Ground-space overlaps and the gap of a 5-state chain with a matrix-product ground state

On an infinite chain with the states |0⟩, |1⟩, |2⟩, |3⟩, |4⟩, Ω has amplitudes ⋯A(s₁)A(s₂)⋯, where
A(0) = [[0,1,2], [0,0,0], [1,0,0]]
A(1) = [[0,0,1], [1,0,0], [0,0,0]]
A(2) = [[0,0,0], [0,1,−2], [0,0,2]]
A(3) = [[2,0,0], [0,−1,0], [0,0,0]]
A(4) = [[0,0,0], [0,0,1], [0,1,0]]
In H = Σhᵢ, each h projects 2 adjacent sites on the kernel of their density matrix in Ω. Bound the bulk gap Δ.

All bounds are rounded outwards (lower ones down, upper ones up). Percentages come from the printed bounds.

The entries of A(s₁)A(s₂) give the 2-site states that occur in Ω:
(1,1): 2|00⟩ + |01⟩ + |10⟩ + 4|33⟩
(1,2): |02⟩ − |03⟩ + 2|04⟩ + |14⟩ + 2|30⟩
(1,3): 2|02⟩ + |04⟩ + 2|12⟩ + 4|30⟩ + 2|31⟩
(2,1): 2|13⟩ − 2|20⟩ + |21⟩ − |31⟩ + |40⟩
(2,2): |10⟩ + |22⟩ − |23⟩ − 2|24⟩ − |32⟩ + |33⟩ + |44⟩
(2,3): 2|10⟩ + |11⟩ − 6|22⟩ + |24⟩ + 2|32⟩ − |34⟩ + 2|42⟩
(3,1): 2|03⟩ + 2|20⟩ + |41⟩
(3,2): |00⟩ + 2|24⟩ + |42⟩ − |43⟩
(3,3): 2|00⟩ + |01⟩ + 4|22⟩ − 2|42⟩ + |44⟩
They span 9 of 25 dimensions. Products of length 2 span all 3×3 matrices and 3 sites have exactly 9 zero-energy states. So on any longer stretch those differ only by their end indices, and Ω is the infinite chain's only one.

Lower bounds. Let εₘ be the least nonzero level of m consecutive terms with open ends. Terms more than 1 apart commute, so their products are ≥ 0, and ‖h‖ ≤ 1. Squaring the block and adding its translates, as Knabe did, then gives Δ ≥ (mεₘ − 1)/(m − 1), which no length below makes positive. A semidefinite program also looks for a γ for which H² − γH splits into positive m-term pieces and positive distant products, so Δ ≥ γ.
m | largest matrix | εₘ ≥ | unknowns in the program | γ | seconds
2 | 63 | 0.0998 | 72 | fails (≈ −0.50) | 0.08
3 | 313 | 0.1153 | – | not run | 0.1

The transfer map E(X) = ΣA(s)XA(s)ᵀ is [[4,1,2,2,5], [1,2,−2,−2,5], [0,0,2,1,−4], [0,0,1,2,−4], [1,1,0,0,4]] on X₁₁,X₂₂,X₂₃,X₃₂,X₃₃ and [[−2,0,0,1], [0,0,1,2], [0,1,−2,0], [1,2,0,0]] on X₁₂,X₁₃,X₂₁,X₃₁. From (x + 3)(x + 1)(x − 1)(x − 7)(x² − 5)(x³ − 6x² + 9x − 8) = 0 its top eigenvalue is λ = 7, with left eigenvector L = [[6,0,0], [0,4,1], [0,1,14]] and right R = [[1,0,0], [0,2,−1], [0,−1,1]]. The next in modulus is 4.36, so the correlation length is 2.11.

Inner products of n-site ground states are entries of Eⁿ, here block by block:
E²: [[22,11,12,12,29], [11,10,−8,−8,51], [−4,−4,5,4,−28], [−4,−4,4,5,−28], [9,7,0,0,26]]; [[5,2,0,−2], [2,5,−2,0], [0,−2,5,2], [−2,0,2,5]]
E³: [[128,73,58,58,185], [105,82,−22,−22,373], [−48,−40,14,13,−188], [−48,−40,13,14,−188], [69,49,4,4,184]]; [[−12,−4,2,9], [−4,−2,9,12], [2,9,−12,−4], [9,12,−4,−2]]
They fix δ = ‖G_XY G_YZ − G_XYZ‖, where G projects on the zero-energy states of adjacent stretches X, Y, Z. Following Fannes, Nachtergaele and Werner, cover the chain by blocks XY of m terms, s = |X| = |Z| sites apart. Each is at least εₘ(1 − G), and those projectors add up to an operator with gap at least 1 − 2δ. Averaging over the s placements gives Δ ≥ (s/m)εₘ(1 − 2δ):
2+1+2 sites: δ ≤ 0.744, no bound
2+2+2 sites: δ ≤ 0.484, Δ ≥ (2/3)·0.1153·0.032 ≥ 0.00245
Nachtergaele's martingale method instead sorts an excitation by the leftmost site Z at which it leaves the ground space. If YZ has n sites and m terms, X is infinite and δ√n < 1, then Δ ≥ εₘ(1 − δ√n)²/m:
∞+2+1 sites: δ ≤ 0.429, δ√3 ≤ 0.744, Δ ≥ 0.0998·0.256²/2 ≥ 0.00327
∞+3+1 sites: δ ≤ 0.263, δ√4 ≤ 0.526, Δ ≥ 0.1153·0.474²/3 ≥ 0.00863

One site has density matrix [[26,7,0,0,0], [7,10,0,0,0], [0,0,84,−14,−34], [0,0,−14,32,2], [0,0,−34,2,30]]/182. A single mode Σₓe^(ikx)(Oₓ − ⟨O⟩)Ω is orthogonal to Ω, so Δ is at most its energy f/S, where f and S are the Fourier sums over all x of ⟨O₀†HOₓ⟩ and of the connected Cₓ = ⟨O₀†Oₓ⟩. Cₓ and S come from unrounded values. The 9 best distinct bounds from the |s⟩⟨t|, with k the best multiple of π/2 or π/3 for each O:
O | ⟨O⟩ | C₀, C₁, C₂ | f | k | S | Δ ≤
|0⟩⟨0| | 1/7 | 6/49, 1/49, 45/4459 | 0.1259 − 0.008562 cos k | 0 | 275/1274 | 0.544
|2⟩⟨1| | 0 | 5/91, 0, 1/4459 | 0.05960 + 0.01349 cos k | π | 0.05765 | 0.800
|2⟩⟨2| | 6/13 | 42/169, 628/8281, 0.0480 | 0.194 − 0.0102 cos k | 0 | 0.659 | 0.279
|2⟩⟨4| | −17/91 | 0.130, 0.0601, 0.0290 | 0.0935 + 0.0177 cos k | 0 | 0.386 | 0.289
|3⟩⟨0| | 0 | 1/7, 0, 60/4459 | 0.125 + 0.00216 cos k | π | 0.177 | 0.695
|3⟩⟨1| | 0 | 5/91, −4/637, 20/4459 | 0.04783 + 0.004965 cos k | π | 241/3003 | 0.535
|3⟩⟨3| | 16/91 | 0.145, 60/1183, 0.0211 | 0.111 + 0.0103 cos k | 0 | 0.376 | 0.323
|4⟩⟨2| | −17/91 | 0.427, 0.0601, 0.0290 | 0.4636 + 0.009862 cos k | 0 | 0.6824 | 0.694
|4⟩⟨4| | 15/91 | 0.138, −95/8281, −4/8281 | 0.1358 − 0.03082 cos k | 0 | 0.1330 | 0.790
Optimizing a plane wave of one tensor that replaces the A's on 1, 2, 3 sites (36, 180, 900 parameters, 6 s) gives Δ ≤ 0.0619, 0.0572, 0.0567 at k = 0.

So 0.00863 ≤ Δ ≤ 0.0567, a width of 85% of the upper bound. Overlapping blocks reach 4.3% of the upper bound, and the martingale method 15%.